Rotational levels of ³⁹K²⁸Si up to J = 80

For the ⁴Σ⁻ state of ³⁹K²⁸Si, with electron spin ignored, let ρ = r/(3.074 Å) > 0 be the scaled bond length and z = 1 − 1/ρ. At rotational quantum number J, in cm⁻¹,

H_J = 0.1096(−d²/dρ² + J(J + 1)/ρ²) + V, V = 100100z² − 91000z³ − 89000z⁴ + 9000z⁵ + 1800000z⁶.

The constant B = 0.1096 belongs to the reduced mass 16.284 u. V was fitted to CCSD(T)/def2-TZVPP energies from 2.72 to 3.66 Å (rms error 0.5 cm⁻¹ about its unrounded minimum) and made to keep a single well outside that range; the rounded numbers define H_J.

Bound the lowest eigenvalue E(J) for J ≤ 80, and the rotational constant B₀ = 0.1096⟨1/ρ²⟩ of the J = 0 state. All claims are about this model, not about experiment.

Bounds, including the coefficients of linear ones, the range of B₀'s percentage change and any figure marked "at least", are rounded outwards (lower ones down, upper ones up). Gaps and percentages come from the printed numbers.

By Sturm's theorem V ≥ 78770z² for all z < 1. The right side is Kratzer's potential, 78770/ρ² − 157540/ρ + 78770. Its 1/ρ² term joins the centrifugal one, leaving a Coulomb problem at any J. With g = 78770/0.1096 = 718704.380 and n = ½ + √(g + (J + ½)²),

E(J) ≥ 78770·(1 − g/n²).

At J = 0, n = 848.264489 and E ≥ 92.8; at J = 80, n = 852.077730 and E ≥ 795.4. The curve 78700z², also under V and with its own g = 718065.693, gives a lower bound β on the next level when n is raised by 1.

Trial functions ρ^p exp(−bρ) have rational moments. For J = 0 take p = 954.7 and b = 953, so that (1909.4 − k)⟨zᵏ⁺¹⟩ = (3.4 − 2k)⟨zᵏ⟩ + k⟨zᵏ⁻¹⟩ and ⟨z⟩ = 0.00178, ⟨z²⟩ = 0.000525305, ⟨z³⟩ = 1.702×10⁻⁶, ⟨z⁴⟩ = 8.24×10⁻⁷, ⟨z⁵⟩ = 1.58×10⁻⁹ and ⟨z⁶⟩ = 2.16×10⁻⁹. The kinetic energy is 0.1096·953²/1908.4 = 52.1587 and ⟨V⟩ = 52.5831 − 0.1549 − 0.0734 + 1×10⁻⁵ + 0.0039. The sum ε, rounded up below, is an upper bound, and with the variance σ² Temple's lower bound is ε − σ²/(β − ε).

J | Kratzer's bound | p | b | ε | σ² | β | Temple's bound
0 | 92.8 | 954.7 | 953 | 104.518 | 7.11 | 277.9 | 104.476
20 | 138.7 | 954.1 | 952 | 150.391 | 7.14 | 323.6 | 150.349
40 | 271.8 | 953.4 | 950 | 283.400 | 7.14 | 456.2 | 283.358
60 | 491.2 | 951.5 | 946 | 502.842 | 7.19 | 674.9 | 502.799
80 | 795.4 | 948.4 | 940 | 807.554 | 7.32 | 978 | 807.510

At J = 80 the gap between the bounds, relative to the rotational energy 703.0, is 1.7% with Kratzer's curve (200 ms) and 0.0063% with Temple's (60 ms, given β). Mixing in the powers ρ^(p−2) to ρ^(p+2) gives [807.540970, 807.540984], or 2.0×10⁻⁶% (5 ms, given β, p and b), and with ρ^(p−4) to ρ^(p+4) the gap is 1.4×10⁻⁷% (6 ms). Those nine functions give 104.506061 ≤ E(0) ≤ 104.506062, 150.378813 ≤ E(20) ≤ 150.378814, 283.387845 ≤ E(40) ≤ 283.387846, 502.829825 ≤ E(60) ≤ 502.829826 and 807.540981 ≤ E(80) ≤ 807.540982.

H_J is linear in λ = J(J + 1), so E is a minimum of linear functions and concave in λ. It lies above the chord from λ = 0 to 6480, and below the line given by the J = 0 trial function, whose ⟨1/ρ²⟩ is 1906²/(1909.4·1908.4). For all 81 values of J at once,

104.506 + 0.108493λ ≤ E(J) ≤ 104.518 + 0.109268λ.

At J = 40 (λ = 1640) this reads 282.43452 ≤ E ≤ 283.71752. The chord loses 0.95 there, against 12 for Kratzer's curve.

B₀ is the slope at λ = 0, so it lies between the slopes of the chords on either side. The operator is just as well defined for the unphysical λ = ±¼. Thirteen functions give E ≥ 104.4787432904 at λ = −¼, E ≤ 104.5060611250 at 0 and E ≥ 104.5333789443 at ¼, so 0.109271277 ≤ B₀ ≤ 0.109271339. Zero-point motion thus changes the rotational constant of ³⁹K²⁸Si by −0.3000% to −0.2998%. Dunham's first-order estimate, with ω = 2√(0.1096·100100) and a₁ = −91000/100100 − 2, is B + 3B²(1 + a₁)/ω = 0.109271590, too high by at least 2.5×10⁻⁷.

Concavity also makes the rigid rotor E(0) + B₀λ an upper bound. Its certified excess, beside the usual centrifugal estimate (0.1096²/100100)λ², is:

J | excess | estimate
20 | [0.021183, 0.021212] | 0.0211683
40 | [0.32310, 0.32322] | 0.322756
60 | [1.60910, 1.60934] | 1.60749
80 | [5.04295, 5.04336] | 5.03892

At J = 80 the estimate is too low by at least 0.0040.

Gaps and ratios use the printed bounds unless stated. Intermediate decimals and uncertified values are each rounded from full precision.